The low levels of Be₂He₂H₃¹⁴⁺ as a piece of the triangular lattice

Nuclei 1–7, of charges 1, 4, 2, 1, 4, 2, 1, are fixed in the xy plane at (0,2), (2,0), (2,2), (3,1), (4,0), (4,2) and (6,2), with x in units of 0.3 and y in units of 0.3√3. An electron in ℝ³, at distances r₁, …, r₇ from them, has H = −½Δ − 1/r₁ − 4/r₂ − 2/r₃ − 1/r₄ − 4/r₅ − 2/r₆ − 1/r₇ in atomic units. Which levels lie below −11.52, and in what order?

Bounds are rounded outwards (lower ones down, upper ones up). Gaps come from the printed bounds.

The point group C₂v makes the sites within {1,7}, {2,5} and {3,6} equivalent. Its 4 symmetry sectors are named here by a function that belongs to each, about the centroid, (s) being the invariant one. The second level of (s) is called 2(s). One s orbital on each of the 7 sites spans 4×(s) and 3×(x), and the 21 p orbitals span 7×(s), 7×(x), 4×(z) and 3×(xz).

The table gives the distances Rᵢⱼ and, from their unrounded values, the potential of the other charges Zⱼ and ⟨H⟩ (rounded up) in each nucleus's own 1s orbital.
site | to 1 | to 2 | to 3 | to 4 | to 5 | to 6 | to 7 | Σ Zⱼ/Rᵢⱼ | 1s energy
1 | 0 | 1.2 | 0.6 | 1.04 | 1.59 | 1.2 | 1.8 | 12.4 | −9.70
2 | 1.2 | 0 | 1.04 | 0.6 | 0.6 | 1.2 | 1.59 | 13.4 | −21.1
3 | 0.6 | 1.04 | 0 | 0.6 | 1.2 | 0.6 | 1.2 | 14.7 | −15.0
4 | 1.04 | 0.6 | 0.6 | 0 | 0.6 | 0.6 | 1.04 | 21.9 | −12.2

By Birman–Schwinger, the levels below −(4.8)²/2 are as many as the eigenvalues above 4.8 of Σ ZᵢPᵢₙ/n, where Zᵢ is site i's charge and Pᵢₙ projects on its shell n of Sturmians (hydrogen orbitals with exponent 4.8) in the inner product of −½Δ + 11.52. Past shell N, replacing 1/n by 0 can only lower that count, and by 1/(N+1) only raise it. The larger count is finite once 15/(N+1) < 4.8, from N = 3 on. Interval arithmetic gives these numbers of levels in each sector, and of states in all:
N | (s) | (x) | (z) | others | states | time
2 | ≥1 | ≥0 | ≥0 | ≥0 | ≥1 | 20 ms
3 | 2–5 | 1–3 | 0–1 | 0 | 3–9 | 50 ms
4 | 2–3 | 1–2 | 1 | 0 | 4–6 | 70 ms
6 | 3 | 2 | 1 | 0 | 6 | 0.2 s
So exactly 6 states, not counting spin, lie below −11.52.

Moving the exponent from 4.8 until a count changes encloses each level E.
level | N=4 (0.3 s) | N=8 (1.0 s) | N=11 (7.9 s) | functions | last gap/(−E)
1(s) | [−24.7, −20.7] | [−23.50, −23.07] | [−23.41, −23.23] | 1019 | 0.8%
2(s) | [−17.7, −15.3] | [−17.21, −17.05] | [−17.176, −17.117] | 1019 | 0.3%
3(s) | [−13.0, −9.5] | [−12.27, −12.09] | [−12.235, −12.187] | 1019 | 0.4%
1(x) | [−20.1, −14.4] | [−17.98, −17.13] | [−17.81, −17.48] | 983 | 2%
2(x) | [−13.5, −9.8] | [−12.75, −12.47] | [−12.693, −12.596] | 983 | 0.8%
1(z) | [−13.4, −11.7] | [−13.055, −12.987] | [−13.046, −13.029] | 785 | 0.1%
Of 11 pairs of levels in different sectors, these columns order 7, 10 and 11. N = 11 proves 1(s) < 1(x) < 2(s) < 1(z) < 2(x) < 3(s).

The first excitation, to 1(x), costs between 5.42 and 5.93.

With all lengths times 2, N = 11 gives 1(s) in [−15.51, −14.78], 1(x) in [−14.67, −13.66], 2(s) in [−10.54, −10.43], 1(z) in [−8.665, −8.604], 2(x) in [−8.72, −8.59] and 3(s) in [−9.22, −9.03]. So on the way 1(z) crosses 3(s) and 2(x) crosses 3(s).